Classical Heisenberg spins on the double hcp lattice, with J₁, J₁′, J₁″, J₂ and J₃

The infinite double hcp lattice has sites (0,0,0), (0,0,2) of type A and (0,1,−1), (1,0,1) of type B, repeated with periods (1,1,0), (−1,2,0) and (0,0,4), with metric R² = x² + xy + y² + 2z². Each site has a classical unit vector S in three dimensions, and H = Σ J Sᵢ·Sⱼ, counting each pair once, with couplings labelled by symmetry class.

class | R² | example | pairs per site
1 | 3 | (0,0,0) to (1,0,1), A–B | 3
1′ | 3 | (0,0,0) to (1,1,0), A–A | 3/2
1″ | 3 | (1,0,1) to (0,2,1), B–B | 3/2
2 | 6 | (0,0,0) to (0,2,1), A–B | 3
3 | 8 | (0,0,0) to (0,0,2), A–A | 1/2

Bound the ground-state energy per site, E₀, for (J₁, J₁′, J₁″, J₂, J₃) = (4, 2, 4, 1, 1), (6, 6, 3, 1, 3), (10, 7, 3, −3, 5) and (−3, 2, 3, −1, 1).

Decimal bounds are rounded outwards (lower ones down, upper ones up). Gaps come from the printed bounds.

The Luttinger–Tisza method relaxes |S| = 1 on every site to ⟨|S|²⟩ = 1 on average. The energy is then a quadratic form in Fourier modes, so E₀ ≥ min λ(k), where λ is the lowest eigenvalue of Λ = ½ Σ J e^(ik·r), summed over the separations r from one sublattice to another. Here k·r = ux + vy + wz, and the sublattices are those of (0,0,0), (0,0,2), (1,0,1) and (0,1,−1). The nonzero upper entries are
Λ₁₁ = Λ₂₂ = J₁′(cos(2u−v) + cos(u+v) + cos(u−2v))
Λ₁₂ = J₃ cos 2w
Λ₁₃ = (1/2)J₁(e^(i(u+w)) + e^(i(−v+w)) + e^(i(−u+v+w))) + (1/2)J₂(e^(i(2u−2v+w)) + e^(i(2v+w)) + e^(i(−2u+w)))
Λ₁₄ = (1/2)J₁(e^(i(u−v−w)) + e^(i(v−w)) + e^(i(−u−w))) + (1/2)J₂(e^(i(2u−w)) + e^(i(−2v−w)) + e^(i(−2u+2v−w)))
Λ₂₃ = (1/2)J₁(e^(i(u−w)) + e^(i(−v−w)) + e^(i(−u+v−w))) + (1/2)J₂(e^(i(2u−2v−w)) + e^(i(2v−w)) + e^(i(−2u−w)))
Λ₂₄ = (1/2)J₁(e^(i(u−v+w)) + e^(i(v+w)) + e^(i(−u+w))) + (1/2)J₂(e^(i(2u+w)) + e^(i(−2v+w)) + e^(i(−2u+2v+w)))
Λ₃₃ = Λ₄₄ = J₁″(cos(2u−v) + cos(u+v) + cos(u−2v))

Symmetric points of the zone, with some exact eigenvalues, are:
k₁ = (0°, 0°, 0°): 3J₁′ − J₃, 3J₁″, and two more
k₂ = (0°, 0°, 45°)
k₃ = (120°, 0°, 0°): (−3J₁′ − 2J₃)/2, −3J₁″/2 (×2), (2J₃ − 3J₁′)/2
k₄ = (60°, −60°, 0°): −J₁′ − J₃, −J₁″, and two more
k₅ = (120°, 0°, 45°): −3J₁″/2 (×2), −3J₁′/2 (×2)
k₆ = (120°, 60°, 45°)

For (4, 2, 4, 1, 1), in terms of each class's mean C = ⟨Sᵢ·Sⱼ⟩, the energy per site is E = 12C₁ + 3C₁′ + 6C₁″ + 3C₂ + (1/2)C₃ ≥ −49/2. A squared sum of the spins a, b, c, … of a cluster is never negative, and averaging it over the cluster's symmetry images constrains these means. Brackets give the classes of its pairs. Elaborate squares can do better than simple ones, but are listed only where they match the best bound from λ.
On the triangular bipyramid a (0,0,0), b (0,−1,1), c (1,0,1), d (−1,1,1), e (0,0,2) [ab, ac, ad, be, ce, de in class 1; bc, bd, cd in 1″; ae in 3], L₁ = ⟨|a + b + c + d + e|²⟩ = 5 + 12C₁ + 6C₁″ + 2C₃ ≥ 0.
On the regular octahedron a (0,0,0), b (1,1,0), c (−1,2,0), d (1,0,1), e (−1,1,1), f (0,2,1) [ad, ae, bd, bf, ce, cf in 1; ab, ac, bc in 1′; de, df, ef in 1″; af, be, cd in 2], ⟨|a + b + c + d + e + f|²⟩ = 6 + 12C₁ + 6C₁′ + 6C₁″ + 6C₂, so L₂ = 1 + 2C₁ + C₁′ + C₁″ + C₂ ≥ 0. So E + 6 = (1/2)L₁ + 3L₂ + (1/2)(1 − C₃) ≥ 0.
In floating point, λ = −5.7069, −2.0227, −6, −4.3028, −6, −4.2247 at the symmetric points. The least found is −6, at k₃ and k₅.
Coplanar spins at azimuth k·r + φ on the site at r (one φ for each sublattice), with k = (180°, −60°, 0°), φ = (0°, 0°, 60°, −60°), all at polar angle 90° (as whenever none is given), have C = (−2/3, 1/6, 1/6, 0, 1) and E = −6. So E₀ = −6. Relative to the size of the upper bound, the gaps were 308% (bonds) and 0 (squares).

For (6, 6, 3, 1, 3), E = 18C₁ + 9C₁′ + (9/2)C₁″ + 3C₂ + (3/2)C₃ ≥ −36.
On the regular tetrahedron a (2,−1,0), b (0,0,0), c (1,1,0), d (1,0,1) [ad, bd, cd in 1; ab, ac, bc in 1′], ⟨|a + b + c + d|²⟩ = 4 + 6C₁ + 6C₁′, so L₃ = 2 + 3C₁ + 3C₁′ ≥ 0.
On the tetrahedron a (0,0,0), b (0,−1,1), c (1,0,1), d (0,0,2) [ab, ac, bd, cd in 1; bc in 1″; ad in 3], ⟨|a + b + c + d|²⟩ = 4 + 8C₁ + 2C₁″ + 2C₃, so L₄ = 2 + 4C₁ + C₁″ + C₃ ≥ 0. So E + 10 = 3L₂ + 2L₃ + (3/2)L₄ ≥ 0.
Here λ = −6.8403, −2.0161, −12, −9, −9, −7.0981 at the symmetric points. The least found is −12, at k₃. That is weaker than the bound so far. The eigenvector at (120°, 0°, 0°) would need |S|² = (2, 2, 0, 0) on the sublattices.
Lyons and Kaplan fix ⟨|S|²⟩ on each type of site, so a shift of Λ’s diagonal that sums to zero costs unit spins nothing. Adding 19/7 on A and −19/7 on B lifts the least λ to −9.2877, at k = (67.1°, 0°, 0°). A grid of N steps along each reciprocal period misses at most B(2π/N)²/8, where B sums bounds on Λ's second derivatives in those phases. With B = 1891/48, the grid N = 8192 (refined only where needed, in interval arithmetic) has the least λ = −9.28766, and so proves E₀ ≥ −9.2877, in 5 s. The eigenvector there would need |S|² = (0.61, 0.61, 1.39, 1.39) on the sublattices.
Coplanar spins with k = (0°, 72.5°, 0°), φ = (0°, 0°, 180°, 180°) have C = (−0.53380, −0.07258, −0.07258, 0.21277, 1) and E ≤ −8.4499. Noncoplanar spins, optimized in the 36-site cell with periods (3,3,0), (−3,6,0), (0,0,4) (directions not listed), have C = (−0.358611, −0.300869, −0.001894, 0.129917, −0.205484) and E ≤ −9.0898. So −9.2877 ≤ E₀ ≤ −9.0898. The gaps were 296% (bonds), 10% (squares) and 2.2% (Lyons–Kaplan).

For (10, 7, 3, −3, 5), E = 30C₁ + (21/2)C₁′ + (9/2)C₁″ − 9C₂ + (5/2)C₃ ≥ −113/2.
On the regular tetrahedron a (0,0,0), b (0,−1,1), c (1,0,1), d (−1,1,1) [ab, ac, ad in 1; bc, bd, cd in 1″], ⟨|a + b + c + d|²⟩ = 4 + 6C₁ + 6C₁″, so L₅ = 2 + 3C₁ + 3C₁″ ≥ 0.
On a (0,0,0), b (1,1,0), c (−1,1,1), d (0,2,1), e (0,0,2), f (1,1,2) [ac, bd, ce, df in 1; ab, ef in 1′; cd in 1″; ad, bc, cf, de in 2; ae, bf in 3; af, be in a further class 5, with R² = 11], ⟨|a − b + 2c − 2d + e − f|²⟩ = 12 + 16C₁ − 4C₁′ − 8C₁″ − 16C₂ + 4C₃ − 4C₅, so 3 + 4C₁ − C₁′ − 2C₁″ − 4C₂ + C₃ − C₅ ≥ 0. On a (2,−1,0), b (0,0,0), c (1,1,0), d (1,0,1), e (2,−1,2), f (0,0,2), g (1,1,2) [ad, bd, cd, de, df, dg in 1; ab, ac, bc, ef, eg, fg in 1′; ae, bf, cg in 3; af, ag, be, bg, ce, cf in 5], ⟨|a + b + c + 2d + e + f + g|²⟩ = 10 + 24C₁ + 12C₁′ + 6C₃ + 12C₅, so 5 + 12C₁ + 6C₁′ + 3C₃ + 6C₅ ≥ 0. Adding these two with weights 6 and 1 cancels C₅ and leaves L₆ = 23 + 36C₁ − 12C₁″ − 24C₂ + 9C₃ ≥ 0. So E + 43/2 = (7/2)L₃ + (11/4)L₅ + (5/16)L₆ + (3/2)(1 − C₂) + (5/16)(1 − C₃) ≥ 0.
Here λ = −5.1550, −1.0156, −31/2, −21.5066, −21/2, −18.5831 at the symmetric points. The least found is −21.5066, at k₄. That is weaker than the bound so far.
Adding −1/2 on A and 1/2 on B lifts the least λ to −43/2, at k₄.
Collinear spins with k = (180°, 0°, 0°), φ = (0°, 0°, 0°, 0°) have C = (−1/3, −1/3, −1/3, 1, 1) and E = −43/2. So E₀ = −43/2. The gaps were 163% (bonds) and 0 (squares).

For (−3, 2, 3, −1, 1), E = −9C₁ + 3C₁′ + (9/2)C₁″ − 3C₂ + (1/2)C₃ ≥ −20.
On the sites of L₁, L₇ = ⟨|b + c + d − a − e|²⟩ = 5 − 12C₁ + 6C₁″ + 2C₃ ≥ 0.
On the sites of L₂, ⟨|a + b + c − d − e − f|²⟩ = 6 − 12C₁ + 6C₁′ + 6C₁″ − 6C₂, so L₈ = 1 − 2C₁ + C₁′ + C₁″ − C₂ ≥ 0. So E + 17/4 = (1/4)L₇ + 3L₈ ≥ 0.
Here λ = −4.0416, −1.1168, −9/2, −3, −9/2, −3 at the symmetric points. The least found is −9/2, at k₃ and k₅. That is weaker than the bound so far.
Adding −1/4 on A and 1/4 on B lifts the least λ to −17/4, at k₃ and k₅.
Coplanar spins with k = (120°, 0°, 0°), φ = (0°, 180°, 0°, 180°) have C = (0, −1/2, −1/2, 0, −1) and E = −17/4. So E₀ = −17/4. The gaps were 371% (bonds) and 0 (squares).